H in a magnetic field of 4 and in a tube of radius 1.5, odd in z: finding a lower bound with a short, complete proof

An electron moves at distance r from a charge 1 fixed at the origin, and at distance ρ from the z axis. A magnetic field of strength 4 is parallel to z. In the symmetric gauge, and with spin left out, it adds 4²/8 times the squared distance from the axis. A hard wall confines it to ρ ≤ 1.5. E is the lowest level with angular momentum 0 about the z axis that is odd in z. In atomic units
  H = −∇²/2 + V, with V = 2ρ² − 1/r.
A large variational calculation gives E ≈ 1.81744 (computed). The task is to prove a lower bound without a basis set.

The configurations are 0 ≤ ρ ≤ r with ρ ≤ 1.5. The lowest state is unique and has no nodes beyond those that its symmetry forces, so it is χ times a function of r and ρ, where χ = z. As ∇²χ = 0, ∇²(χf) = χΔf, where Δf = ∇²f + 2∇χ·∇f/χ. Then
  |∇r|² = 1, |∇ρ|² = 1, ∇r·∇ρ = ρ/r, Δr = 4/r, Δρ = 1/ρ.

The local energy of φ = χ exp(−S) is
  W = Hφ/φ = V + ΔS/2 − |∇S|²/2.
For any state ψ of this form, integration by parts gives ⟨ψ|H − W|ψ⟩ = ∫|∇ψ − ψ∇φ/φ|²/2 ≥ 0, so E ≥ inf W (Barta's inequality). Here S must be finite inside the region. It may have cusps, but no kink across a surface, which would add a delta function to W. To be checked by hand, the proof must be short, so allow at most 25 terms in the numerator of W minus a constant, as one fraction in r and ρ. Limits are for ε → 0⁺. Proved bounds are rounded outwards.

A beam search adds simple terms to S one at a time, within that limit, with constants sized from the variational calculation. At each step it keeps up to three forms of S, judged by their gap to the computed E and the length of the numerator, and in all it tries about 90. The steps below retrace the start of the winning form, and show in hindsight that all but the last fall short of the final bound. Each new term is compared with others that are picked afterwards, from those that do clearly worse, or from the best few of those that are too long for the search.

Start with S = αr + β ln(2.25 − ρ²), for which
  W = (2α − 1)/r − α²/2 + 2ρ² − 2β/(2.25 − ρ²) + 2αβρ²/(r(2.25 − ρ²)) − 2(β² + β)ρ²/(2.25 − ρ²)².
A search over simple configurations finds a few that bound inf W from above.
  At r = 1.5 − ε, ρ = 1.5 − ε (at the wall, perpendicular to the axis), ε²W tends to C₁ = −β²/2 − β/2, which must not be negative.
  At r = 1/ε, ρ = 0 (far away, along the axis), W tends to W₁ = −α²/2 − 8β/9.
So inf W ≤ W₁ + C₁ = −α²/2 − β²/2 − 25β/18 = 625/648 − α²/2 − (18β + 25)²/648. Whatever the coefficients, that is at most 0.97.

Some candidates for a term γf, with all the coefficients optimized (computed):
  f | terms in the numerator | best γ | inf W
  ρ²/(1 + r)² | 34 | no gain (meaning under about 1% of what is left to gain)
  ρ² | 8 | 0.55 | 1.48
  ρ⁴/r³ | 22 | no gain
  ln(1 + ρ) | 17 | 0.57 | 1.21
  ρ²/(1 + ρ²) | 15 | 0.55 | 1.44
  ρ²/(3 + r²) | 40 | no gain
Another candidate within the limit, ln(1 + ρ²), does better at this step. But the winning form has f = ρ², for which Δf = 4, so that S = αr + β ln(2.25 − ρ²) + γρ².
The winning form has one more term, ρ³/r, which raises inf W to about 1.70 (computed). But no short proof is found beyond this step, so stop here.
This step's optimum has α ≈ 0.556, β ≈ −0.607 and γ ≈ 0.550. To leave room to round the coefficients, aim for E ≥ 1.45. No short proof of that is found, so settle for E ≥ 1.4. The best bound proved along the way is E ≥ 1.45, with S = 11r/20 − 3 ln(2.25 − ρ²)/5 + 11ρ²/20, but its proof is not short enough to check by hand.

Round the coefficients to fractions one at a time, optimizing the rest again. Repeat with larger denominators, and keep the shortest proof found. With S = 3r/5 − ln(2.25 − ρ²)/2 + 3ρ²/5,
  ∂S/∂r = 3/5
  ∂S/∂ρ = 6ρ/5 + ρ/(2.25 − ρ²) = 2ρ(37 − 12ρ²)/(5(9 − 4ρ²))
  ΔS = 12/(5r) + 12/5 + 2/(2.25 − ρ²) + 2ρ²/(2.25 − ρ²)²
Multiply W − 1.4 by D = 50r(9 − 4ρ²)², which is positive, one part at a time:
  D(V − 1.4) = −4050 − 5670r + 3600ρ² + 13140rρ² − 800ρ⁴ − 8320rρ⁴ + 1600rρ⁶
  DΔS/2 = 4860 + 6660r − 4320ρ² − 4320rρ² + 960ρ⁴ + 960rρ⁴
  D|∇S|²/2 = 9r(9 − 4ρ²)² + 12ρ²(37 − 12ρ²)(9 − 4ρ²) + 4rρ²(37 − 12ρ²)²
    = 729r + 3996ρ² + 4828rρ² − 3072ρ⁴ − 3408rρ⁴ + 576ρ⁶ + 576rρ⁶
  N = D(W − 1.4) = 810 + 261r − 4716ρ² + 3992rρ² + 3232ρ⁴ − 3952rρ⁴ − 576ρ⁶ + 1024rρ⁶
Put r = 3v/2 + w and ρ = 3v/2, with 0 ≤ v ≤ 1 and w ≥ 0. Then
  2N = 1620 + 783v + 522w − 21222v² + 26946v³ + 17964v²w + 32724v⁴ − 60021v⁵ − 40014v⁴w − 13122v⁶ + 34992v⁷ + 23328v⁶w
    = 2000v⁵(3 − 4v)² + 40(1 + 25v)(1 − v)²(2 − 3v)² + 120v²(2 − 3v²)²(2w + 5v²) + 1460(1 − 2v²)²(1 − v)² + 2v²(1 − v)²(12681w + 14904vw + 6435v²w + 100v⁴) + v(1 − v)³(15 + 2v + 10260v⁴ + 4164v⁴w) + (1 − v)⁶(2928v + 3132w + 27893v² + 18792vw + 15624v²w)/6 + v²/6 + v⁴/2 + 173v⁵/3 + 27v⁶/2 + 17v⁷ + 67v⁸/6 + 1560v⁸w
In the final forms, every term is a product of squares and of factors that are nonnegative in the allowed ranges, so W ≥ 1.4 everywhere, and E ≥ 1.4.